Casimir bounds for a Heisenberg magnet on a graph of nine sites and 14 bonds

Site i has spin sᵢ and spin vector Sᵢ (ħ = 1). Enclose the lowest eigenvalue E₀ of
  H = 4S₁·S₂ + 4S₁·S₃ + 2S₂·S₃ + 3S₂·S₄ + 2S₃·S₄ + 3S₃·S₅ + 3S₃·S₆ + 3S₄·S₅ + 2S₅·S₆ + 3S₆·S₇ + 3S₆·S₈ + 2S₇·S₈ + 3S₇·S₉ + 3S₈·S₉, with all spins 1/2

Bounds are rounded outwards (lower ones down, upper ones up). Percentages come from the rounded numbers as printed.

Giving each term its own lowest eigenvalue, E₀ ≥ −30. Larger blocks can do better, and the addition of angular momenta solves some of them.

If the spins of two groups of sites add up to p ≥ q, the scalar product of their spin vectors is at least −q(p + 1). Allowing stars (a site with some of its neighbours), write H as the sum of the left sides in
  (5/2)S₁·(S₂ + S₃) ≥ −(5/2)·(1/2)·2 = −5/2
  S₂·(S₁ + S₄) ≥ −(1/2)·2 = −1
  (1/2)S₂·(S₁ + S₃ + S₄) ≥ −(1/2)·(1/2)·(5/2) = −5/8
  (3/2)S₃·(S₁ + S₂ + S₄ + S₅ + S₆) ≥ −(3/2)·(1/2)·(7/2) = −21/8
  S₄·(S₂ + S₅) ≥ −1
  (1/2)S₄·(S₂ + S₃ + S₅) ≥ −5/8
  (3/2)S₅·(S₃ + S₄) ≥ −(3/2)·(1/2)·2 = −3/2
  (1/2)S₆·(S₅ + S₇ + S₈) ≥ −5/8
  (3/2)S₆·(S₃ + S₅ + S₇ + S₈) ≥ −(3/2)·(1/2)·3 = −9/4
  S₇·(S₆ + S₈ + S₉) ≥ −(1/2)·(5/2) = −5/4
  S₈·(S₆ + S₇ + S₉) ≥ −5/4
  2S₉·(S₇ + S₈) ≥ −2·(1/2)·2 = −2
The shared terms add up: 5/2 + 1 + 1/2 = 4 for S₁·S₂; 5/2 + 3/2 = 4 for S₁·S₃; 1 + 1/2 + 1 + 1/2 = 3 for S₂·S₄; 1/2 + 3/2 = 2 for S₂·S₃, S₅·S₆; 3/2 + 1/2 = 2 for S₃·S₄; 3/2 + 3/2 = 3 for S₃·S₅, S₃·S₆; 1 + 1/2 + 3/2 = 3 for S₄·S₅; 1/2 + 3/2 + 1 = 3 for S₆·S₇, S₆·S₈; 1 + 1 = 2 for S₇·S₈; 1 + 2 = 3 for S₇·S₉, S₈·S₉. So E₀ ≥ −69/4 = −17.25.

Over all pairs of a group with total spin S, Σ Sᵢ·Sⱼ = [S(S+1) − Σ sᵢ(sᵢ+1)]/2. Allowing fully connected groups, write H as the sum of the left sides in
  (1/2)S₁·(S₂ + S₃) ≥ −(1/2)·(1/2)·2 = −1/2
  (3/2)S₂·(S₁ + S₄) ≥ −3/2
  (1/2)S₃·(S₁ + S₅) ≥ −1/2
  (1/2)S₃·(S₁ + S₅ + S₆) ≥ −5/8
  (1/2)S₃·(S₁ + S₄ + S₅ + S₆) ≥ −(1/2)·(1/2)·3 = −3/4
  (3/2)S₄·(S₂ + S₅) ≥ −3/2
  2S₆·(S₃ + S₅ + S₇ + S₈) ≥ −2·(1/2)·3 = −3
  2S₉·(S₇ + S₈) ≥ −2
  2[S₁·S₂ + S₁·S₃ + S₂·S₃] ≥ 2(3/4 − 3·(3/4))/2 = −3/2
  (3/2)[S₃·S₄ + S₃·S₅ + S₄·S₅] ≥ (3/2)(3/4 − 3·(3/4))/2 = −9/8
  S₆·S₇ + S₆·S₈ + S₇·S₈ ≥ (3/4 − 3·(3/4))/2 = −3/4
  S₇·S₈ + S₇·S₉ + S₈·S₉ ≥ −3/4
Here 1/2 + 3/2 + 2 = 4 for S₁·S₂; 1/2 + 1/2 + 1/2 + 1/2 + 2 = 4 for S₁·S₃; 3/2 + 3/2 = 3 for S₂·S₄, S₄·S₅; 1/2 + 1/2 + 1/2 + 3/2 = 3 for S₃·S₅; 1/2 + 1/2 + 2 = 3 for S₃·S₆; 1/2 + 3/2 = 2 for S₃·S₄; 2 + 1 = 3 for S₆·S₇, S₆·S₈, S₇·S₉, S₈·S₉; 1 + 1 = 2 for S₇·S₈. So E₀ ≥ −29/2 = −14.5. Allowing bipartite blocks (two groups with every bond between them) gains nothing.

For an upper bound, take −a + b + c − d, where a = (1,2)(3,6)(4,5)(7,9), b = (1,2)(4,5)(6,7)(8,9), c = (1,3)(4,5)(6,8)(7,9), d = (1,3)(2,4)(6,7)(8,9) are products of singlets (↑↓ − ↓↑)/√2, with the free spin up. Between two of them, Sᵢ·Sⱼ is −3/4 or 3/4 times the overlap if their bonds link i to j in an odd or even number of steps, and otherwise 0. So
  ⟨a|H|a⟩ = (3/4)(−4 − 3 − 3 − 3) = −39/4
  ⟨a|b⟩ = −1/4, ⟨a|H|b⟩ = (−3/16)(−4 − 3 − 3 − 3 − 3 + 2 − 3 − 3) = 15/4
  ⟨a|c⟩ = −1/4, ⟨a|H|c⟩ = (−3/16)(−4 − 4 + 2 − 3 − 3 − 3 − 3) = 27/8
  ⟨a|d⟩ = 1/16, ⟨a|H|d⟩ = (3/64)(−4 − 4 + 2 − 3 − 2 + 3 − 3 − 3 − 2 − 3 − 3 + 2 − 3 − 3) = −39/32
  ⟨b|H|b⟩ = (3/4)(−4 − 3 − 3 − 3) = −39/4
  ⟨b|c⟩ = 1/4, ⟨b|H|c⟩ = (3/16)(−4 − 4 + 2 − 3 − 3 − 3 + 2 − 3 − 3) = −57/16
  ⟨b|d⟩ = −1/4, ⟨b|H|d⟩ = (−3/16)(−4 − 4 + 2 − 3 − 2 + 3 − 3 − 3 − 3) = 51/16
  ⟨c|H|c⟩ = (3/4)(−4 − 3 − 3 − 3) = −39/4
  ⟨c|d⟩ = −1/4, ⟨c|H|d⟩ = (−3/16)(−4 − 3 − 3 − 3 − 3 + 2 − 3 − 3) = 15/4
  ⟨d|H|d⟩ = (3/4)(−4 − 3 − 3 − 3) = −39/4
and ⟨H⟩ = [−39/4 − 2·(15/4) − 2·(27/8) + 2·(−39/32) − 39/4 + 2·(−57/16) − 2·(51/16) − 39/4 − 2·(15/4) − 39/4]/[1 − 2·(−1/4) − 2·(−1/4) + 2·(1/16) + 1 + 2·(1/4) − 2·(−1/4) + 1 − 2·(−1/4) + 1] = −1227/106 ≤ −11.5754.

Hence −14.5 ≤ E₀ ≤ −11.5754, a gap of 25% of the trial energy's depth below the spectrum's mean (at 0). Numerically (uncertified) E₀ ≈ −12.4295, so the lower bound has 71% of the slack.